Building the Kantorovich potential of three atoms on 8 sites of a body-centred cubic lattice

A finite lattice model has three atoms, at most one per site. With coordinates in units of 1/√3, the sites are A (1,1,0), B (2,0,1), C (0,2,1), D (1,1,2), E (0,0,3), F (2,0,3), G (0,2,3), H (1,1,4). The soft-core pair energy 200/(1 + r⁶/27) is rounded to w = 193, 184, 117, 71, 59, 30 at squared distances r² = 1, 4/3, 8/3, 11/3, 4, 16/3. The mean occupations are ρ = A 0.2, B 0.2, C 0.2, D 0.4, E 0.9, F 0.4, G 0.3, H 0.4. A plan is a mixture of configurations (lists of occupied sites) with these means, and V is the least mean repulsion of any plan. No quantum state with these occupations has less.

The pair energies are
    B   C   D   E   F   G   H
A 193 193 184  71  71  71  30
B     117 193 117 184  59  71
C         193 117  59 184  71
D             193 193 193 184
E                 184 184 193
F                     117 193
G                         193

Given any potential u on the sites, call a configuration's repulsion minus its sum of u its net energy. If c is the lowest of the 56 net energies, averaging gives V ≥ c + Σ u_i ρ_i. Start from the potential of ρ less the one unit of charge nearest the site (its own first), rounded: u = A 126, B 212, C 199, D 381, E 325, F 302, G 295, H 301. The lowest is BGH, with c = 323 − 212 − 295 − 301 = −485, so V ≥ −485 + 882 = 397.

If every lowest configuration has at most k atoms in a set S, but ρ(S) > k, raising u on S by δ gains δ(ρ(S) − k), until a fuller configuration ties. Each step scans many sets for an S with a large gain. It lists the configurations that are lowest, then one that ties with them soonest and its present net energy.
1. S = DEH has ρ = 1.7 but gets 1 from BGH. DEH has 3 there, at 570 − 381 − 325 − 301 = −437, so δ = 48/2 = 24. Now u = (126, 212, 199, 405, 349, 302, 295, 325), c = −509, V ≥ 413.8.
2. S = EFG has ρ = 1.6 but gets 1 from BGH, DEH. DFG has 2 there, at 503 − 405 − 302 − 295 = −499, so δ = 10. Now u = (126, 212, 199, 405, 359, 312, 305, 325), c = −519, V ≥ 419.8.
3. S = EF has ρ = 1.3 but gets at most 1 from BGH, DEH, DFG. CEF has 2 there, at 360 − 199 − 359 − 312 = −510, so δ = 9. Now u = (126, 212, 199, 405, 368, 321, 305, 325), c = −528, V ≥ 422.5.
4. S = AB has ρ = 0.4 but gets none from CEF, DEH, DFG. AEH has 1 there, at 294 − 126 − 368 − 325 = −525, so δ = 3. Now u = (129, 215, 199, 405, 368, 321, 305, 325), c = −528, V ≥ 423.7.
5. S = ABDEF has ρ = 2.1 but gets 2 from AEH, BEG, CEF, DEH, DFG. DEF has 3 there, at 570 − 405 − 368 − 321 = −524, so δ = 4. Now u = (133, 219, 199, 409, 372, 325, 305, 325), c = −536, V ≥ 424.1.

The lowest configurations can now be mixed into ρ, and such a plan attains the bound:
probability | configuration | repulsion | sum of u
0.2 | AEH | 71 + 30 + 193 = 294 | 830
0.2 | BEG | 117 + 59 + 184 = 360 | 896
0.2 | CEF | 117 + 59 + 184 = 360 | 896
0.2 | DEH | 193 + 184 + 193 = 570 | 1106
0.1 | DEF | 193 + 193 + 184 = 570 | 1106
0.1 | DFG | 193 + 193 + 117 = 503 | 1039
Hence V = 0.2·294 + 0.2·360 + 0.2·360 + 0.2·570 + 0.1·570 + 0.1·503 = 424.1, which is 160.68 below the mean field, Σ_{i<j} w_ij ρ_i ρ_j = 584.78. Relative to that 160.68, the gap was 17% initially, 6.4% after step 1, 1.0% after step 3 and 0.25% after step 4.